Three spinless fermions on a ring with a lattice of two wells

Three spinless fermions (ħ = m = 1) move in the continuum on a ring of circumference 10, with −5 ≤ x ≤ 5, in the potential v(x) = −0.2 cos(πx/2.5). They have the softened dipolar repulsion w(r) = 0.5/(r² + 1)^(3/2) along the chord r = (10/π)|sin(πΔx/10)|. E is the lowest level without flux. What does a flux Φ of half a quantum do?

Bounds, including those on w and one-particle levels, are rounded outwards (lower ones down, upper ones up). Gaps come from the printed numbers.

The lowest one-particle levels are:
Φ | orbital | free wavenumber | energy to first order in v | certified at least
0 | 1 | 0 | 0 + 0 | −0.0247
0 | 2, 3 | ±(1/5)π | 0.1974 + 0 ± 0.1000 | 0.0914, 0.2906
0 | 4, 5 | ±(2/5)π | 0.7896 + 0 ± 0 | 0.7853, 0.8099
½ | 1, 2 | ±(1/10)π | 0.0493 + 0 ± 0 | 0.0174, 0.0174
½ | 3, 4 | ±(3/10)π | 0.4441 + 0 ± 0 | 0.4624, 0.4624
Dropping w gives E ≥ −0.0247 + 0.0914 + 0.2906 = 0.3573, and w ≥ w(10/π) ≥ 0.013 for each of three pairs raises that to 0.3963.

A preliminary trial state gives E ≤ 0.48. Bazley's inequality w ≥ P[P(w + c)⁻¹P]⁻¹P − c holds for any projection P and shift c > 0. If P keeps the orbital products with energy under the cutoff 0.48 + 3c, all others stay at or above 0.48, and a finite matrix gives the bound. Projected singly, the pairs in the orbitals (1,2,3), even or odd under exchange, would trade means for harmonic means:
pair | number | ⟨w⟩ | 1/⟨1/(w + 0.1)⟩ − 0.1
(1,2) odd | 1 | 0.118 − 0.095 ≈ 0.023 | 0.021
(1,3) odd | 1 | 0.094 − 0.058 ≈ 0.036 | 0.029
(2,3) odd | 1 | 0.081 − 0.025 ≈ 0.056 | 0.043
First order is about 0.3573 + 0.023 + 0.036 + 0.056 ≈ 0.472. The cutoff 0.78 keeps one state and gives 0.450. The best trial state's main configurations in the first eight orbitals have these uncertified weights.
orbitals | energy | in that matrix's lowest state | in the best trial state
(1,2,3) | −0.0247 + 0.0914 + 0.2906 = 0.3573 | 1.0000 | 0.9985
(1,4,5) | −0.0247 + 0.7853 + 0.8099 = 1.5705 | left out | 0.0012
all others | – | under 0.0005 | 0.0003

Rayleigh–Ritz gives upper bounds, and gaps are relative to w's effect, 0.113.
c | cutoff | states | lower | upper | gap | time
0.1 | 0.78 | 1 | 0.450 | 0.473 | 20% | 40 ms
0.15 | 0.93 | 3 | 0.454 | 0.473 | 17% | 30 ms
0.5 | 1.98 | 12 | 0.4674 | 0.4712 | 3.4% | 30 ms
1 | 3.48 | 34 | 0.4692 | 0.4708 | 1.4% | 30 ms
2 | 6.48 | 95 | 0.47022 | 0.47039 | 0.15% | 40 ms
5 | 15.48 | 408 | 0.4703422 | 0.4703501 | 0.0070% | 0.11 s
So 0.4703422 ≤ E ≤ 0.4703501. The trial state has ⟨Σw⟩ ≈ 0.111 and largest natural occupations 1.000, 0.999, 0.999, 0.001.

The same method encloses the other state.
state | bound without w | main orbitals and weight | lower | upper | minus E
lowest level at Φ = ½ | 0.4972 | degenerate | 0.6113520 | 0.6113603 | [0.1410019, 0.1410181]
The flux raises the ground state by between 0.1410019 and 0.1410181.

Other repulsions give:
w | ground state at Φ = 0 | at Φ = ½ | shift
0.05/(r² + 1)^(3/2) | [0.36894, 0.36896] | [0.50898, 0.50899] | [0.14002, 0.14005]
0.125/(r² + 1)^(3/2) | [0.38611, 0.38612] | [0.52632, 0.52633] | [0.14020, 0.14022]
0.25/(r² + 1)^(3/2) | [0.41448, 0.41449] | [0.55497, 0.55498] | [0.14048, 0.14050]
0.75/(r² + 1)^(3/2) | [0.52513, 0.52514] | [0.66661, 0.66663] | [0.14147, 0.14150]